Stretching zero-point energy of CCCO

Consider the 3 bonds of CCCO, leaving out all other motion: 1 is C–C (1.267 Å, a = 1.96 Å⁻¹); 2 is C–C (1.295 Å, a = 1.94 Å⁻¹); 3 is C–O (1.148 Å, a = 2.32 Å⁻¹). With Δrᵢ a bond's extension and aᵢ its Morse parameter, let xᵢ = aᵢΔrᵢ ∈ ℝ, pᵢ = −i∂/∂xᵢ and yᵢ = 1 − exp(−xᵢ). Wilson's kinetic matrix and B3LYP/def2-TZVPP force constants, rounded and without couplings under 0.4%, give symmetric matrices g and f. In cm⁻¹, H = p·gp + y·fy, with

p·gp = 10.79p₁² + 10.57p₂² + 13.23p₃² − 10.68p₁p₂ − 12.65p₂p₃,
y·fy = 78400y₁² + 70730y₂² + 81750y₃² + 3338y₁y₂ − 6870y₁y₃ + 11650y₂y₃.

Bound its lowest eigenvalue E. All claims are about this model, not about experiment.

Bounds, including any figure marked "at least", are rounded outwards (lower ones down, upper ones up); within lower bounds, ε and d·η/2 are rounded up, while the full N is shrunk slightly. The percentages below come from the printed numbers.

Uncoupled, each bond would be a Morse oscillator with energy √(gᵢᵢfᵢᵢ) − gᵢᵢ/4, in all 917.050 + 862.005 + 1036.670 = 2815.725. Since |2gᵢⱼpᵢpⱼ| ≤ ε(gᵢᵢpᵢ² + gⱼⱼpⱼ²) for ε = |gᵢⱼ|/√(gᵢᵢgⱼⱼ), and likewise for f, paying for the cross terms leaves the shares (0.499, −0.036, 0.465) of the gᵢᵢ and (0.934, 0.9, 0.88) of the fᵢᵢ. With a share that is negative, this way of separating the bonds gives no useful bound.

Completing a square with any vector field F(x) gives p·gp ≥ div F − F·g⁻¹F. Take F = N(y − η) for a matrix N with diagonal d, so that div F = Σdᵢ(1 − yᵢ), and put η = f⁻¹d/2. What remains is a quadratic form, and

E ≥ tr N − d·η/2 whenever f − Nᵀg⁻¹N ⪰ 0.

For N = diag(550.2, 357.1, 637.1) that matrix has the pivots 35200, 35400, 5.48, and E ≥ 1544.4 − 2.62. The choice N = √(gf) makes the matrix vanish. Its trace is half the sum of the harmonic frequencies 968.3, 1981.4, 2339.0, which before their rounding is at least 2644.33. It has d = (882.65, 769.29, 992.39) and η = (0.00579, 0.00481, 0.00597), whose unrounded values give d·η/2 ≤ 7.37. A rounded version that passes the test exactly is N = [882.64, −226.62, −67.45; −238.56, 769.29, −257.28; −57.55, −217.6, 992.38], which gives 2636.94.

From above, take the product of exp(−bᵢ(1 − mᵢ)xᵢ + bᵢyᵢ), with b = (85.24, 81.8, 78.61) and means ⟨y⟩ = m = (0.00602, 0.00546, 0.00622). Its energy is 1403.82 (kinetic) + 1403.82 (variances) + 8.36 (m·fm). Ritz's method multiplies it by polynomials in y. Each distance below is to the best opposite bound, 2636.96 or 2637.42, relative to the anharmonic correction 7.37.

method | bound | distance | time
N diagonal | ≥ 1541.78 | 14900% | 30 ms
N on bonds that meet (7 entries) | ≥ 2542.4 | 1290% | 30 ms
N full (9 entries) | ≥ 2636.96 | 6.2% | 3 ms
degree 0 (1 function) | ≤ 2816.1 | 2430% | 20 ms
degree 2 (10 functions) | ≤ 2659.5 | 306% | 30 ms
degree 4 (35 functions) | ≤ 2640.6 | 49% | 20 ms
degree 6 (84 functions) | ≤ 2637.93 | 13% | 20 ms
degree 8 (165 functions) | ≤ 2637.50 | 7.3% | 30 ms
degree 12 (455 functions) | ≤ 2637.42 | 6.2% | 40 ms

So 2636.96 ≤ E ≤ 2637.42 for CCCO, and the uncoupled value is too high by at least 170.

Forcing some entries of N to zero, and maximizing its trace again, shows what the 3 kinds of pair with the largest |NᵢⱼNⱼᵢ| are worth; the loss is the fall in the lower bound. Couplings are relative to the geometric mean of the diagonal, and the correlation of the y's is the Ritz state's.

pairs | bonds | in g | in f | correlation | loss
(2,3) | C–C, C–O | −0.535 | 0.077 | −0.345 | 450
(1,2) | C–C, C–C | −0.500 | 0.022 | −0.305 | 420
(1,3) | C–C, C–O | 0 | −0.043 | −0.009 | 94

Gaps and ratios use the printed bounds unless stated. Intermediate decimals and uncertified values are each rounded from full precision. The final lower bound is that of the full N, kept to eight decimals. The rounded N that is printed proves less.